Spectral gap of a quantum graph with eleven vertices and 18 wires

The wires are AC, BD, BG, GH, GI, IJ of length 1; AB, CD, CE, CF, FI, JK of length 2; AF, CI, DH, EG, EH, GJ of length 3. The Hamiltonian is −d²/dx², with ψ continuous and outgoing slopes that add up to zero at each vertex, so λ₁ = 0. Bound the gap λ₂. Does an extra wire raise it or lower it?

Bounds are rounded outwards (lower ones down, upper ones up). Percentages and ratios come from the printed bounds.

Cutting JK disconnects the graph, so rearrangement compares it only with an interval of the same length 36 (Nicaise): λ₂ ≥ π²/1296 ≥ 0.00761.

From above, take ψ linear on each wire, with A = −2, B = −1, C = −2, D = −2, E = −2, F = −1, G = 1, H = −1, I = 3, J = 7, K = 11.

wire | ℓ | ∫ψ′² | ∫ψ | ∫ψ²
AB | 2 | 1/2 | −3 | 14/3
AC | 1 | 0 | −2 | 4
AF | 3 | 1/3 | −9/2 | 7
BD | 1 | 1 | −3/2 | 7/3
BG | 1 | 4 | 0 | 1/3
CD | 2 | 0 | −4 | 8
CE | 2 | 0 | −4 | 8
CF | 2 | 1/2 | −3 | 14/3
CI | 3 | 25/3 | 3/2 | 7
DH | 3 | 1/3 | −9/2 | 7
EG | 3 | 3 | −3/2 | 3
EH | 3 | 1/3 | −9/2 | 7
FI | 2 | 8 | 2 | 14/3
GH | 1 | 4 | 0 | 1/3
GI | 1 | 4 | 2 | 13/3
GJ | 3 | 12 | 12 | 57
IJ | 1 | 16 | 5 | 79/3
JK | 2 | 8 | 18 | 494/3
all | 36 | 211/3 | 8 | 961/3

With its mean removed, λ₂ ≤ (211/3)/(961/3 − 8²/36) = 633/2867 ≤ 0.2208.

On all such functions, ∫ψ′² − 0.21∫ψ² has the diagonal (1.413, 2.22, 2.133, 1.413, 0.6067, 0.8433, 3.037, 1.177, 2.343, 1.413, 0.36) and the off-diagonals −1.035 for ℓ = 1, −0.57 for ℓ = 2 and −0.4383 for ℓ = 3. Of its pivots 1.41, 1.99, 1.29, 0.394, 0.046, −22.4, 3.04, 0.937, 2.42, 0.971, 0.025, one is negative, so these functions' gap exceeds 0.21. The rest of a general ψ vanishes at the vertices, adds its energy without a cross term, and costs at least π²/9. By Cauchy–Schwarz, 1/λ₂ ≤ 1/0.21 + 9/π², so λ₂ ≥ 0.1762. Dividing the wires into equal elements, the same two arguments give:

length | nodes | lower | upper | width/upper | time
1 | 29 | 0.2011 | 0.2054 | 2.1% | 2 ms
1/2 | 65 | 0.2017 | 0.2029 | 0.59% | 4 ms
1/4 | 137 | 0.20190 | 0.20217 | 0.13% | 10 ms
1/8 | 281 | 0.201940 | 0.202006 | 0.033% | 50 ms

On a wire of length ℓ, a solution of energy k² is fixed by its end values, which allows an exact count. The number of levels below k² is Σ⌊kℓ/π⌋ plus the number of negative Gaussian pivots of the vertex matrix with diagonal Σ cot kℓ and off-diagonals −1/sin kℓ.

Here every kℓ is below π, so only the pivots count.

k | pivots, A to K | count
0.44939 | 3.10, 4.41, 2.77, 0.760, −0.222, 29.1, 6.40, 1.66, 4.96, 2.05, 4.9×10⁻⁶ | 1
0.4494 | 3.10, 4.41, 2.77, 0.760, −0.223, 29.0, 6.40, 1.66, 4.96, 2.05, −5.9×10⁻⁵ | 2

The count alone gives 0.2019513 ≤ λ₂ ≤ 0.2019604, and its lower bound is 27 times the first one.

An extra wire adds both a connection and some length. The same count is repeated for four of the 55 pairs of vertices, starting where the trial ψ differs most.

added | ℓ | trial ψ at its vertices | new λ₂ ≥ | new λ₂ ≤ | change of midpoint
AK | 1 | −2, 11 | 0.22765 | 0.22766 | +13%
AK | 3 | −2, 11 | 0.20264 | 0.20265 | +0.34%
AK | 8 | −2, 11 | 0.094006 | 0.094007 | −53%
HJ | 1 | −1, 7 | 0.21981 | 0.21982 | +8.8%
HJ | 3 | −1, 7 | 0.19821 | 0.19822 | −1.9%
HJ | 8 | −1, 7 | 0.11873 | 0.11874 | −41%
DG | 1 | −2, 1 | 0.21125 | 0.21126 | +4.6%
DG | 3 | −2, 1 | 0.20552 | 0.20553 | +1.8%
DG | 8 | −2, 1 | 0.13737 | 0.13738 | −32%
DF | 1 | −2, −1 | 0.20115 | 0.20116 | −0.40%
DF | 3 | −2, −1 | 0.19602 | 0.19603 | −2.9%
DF | 8 | −2, −1 | 0.12641 | 0.12642 | −37%

Among these, the largest rise is 13%, for AK of length 1, and the largest fall is 53%, for AK of length 8.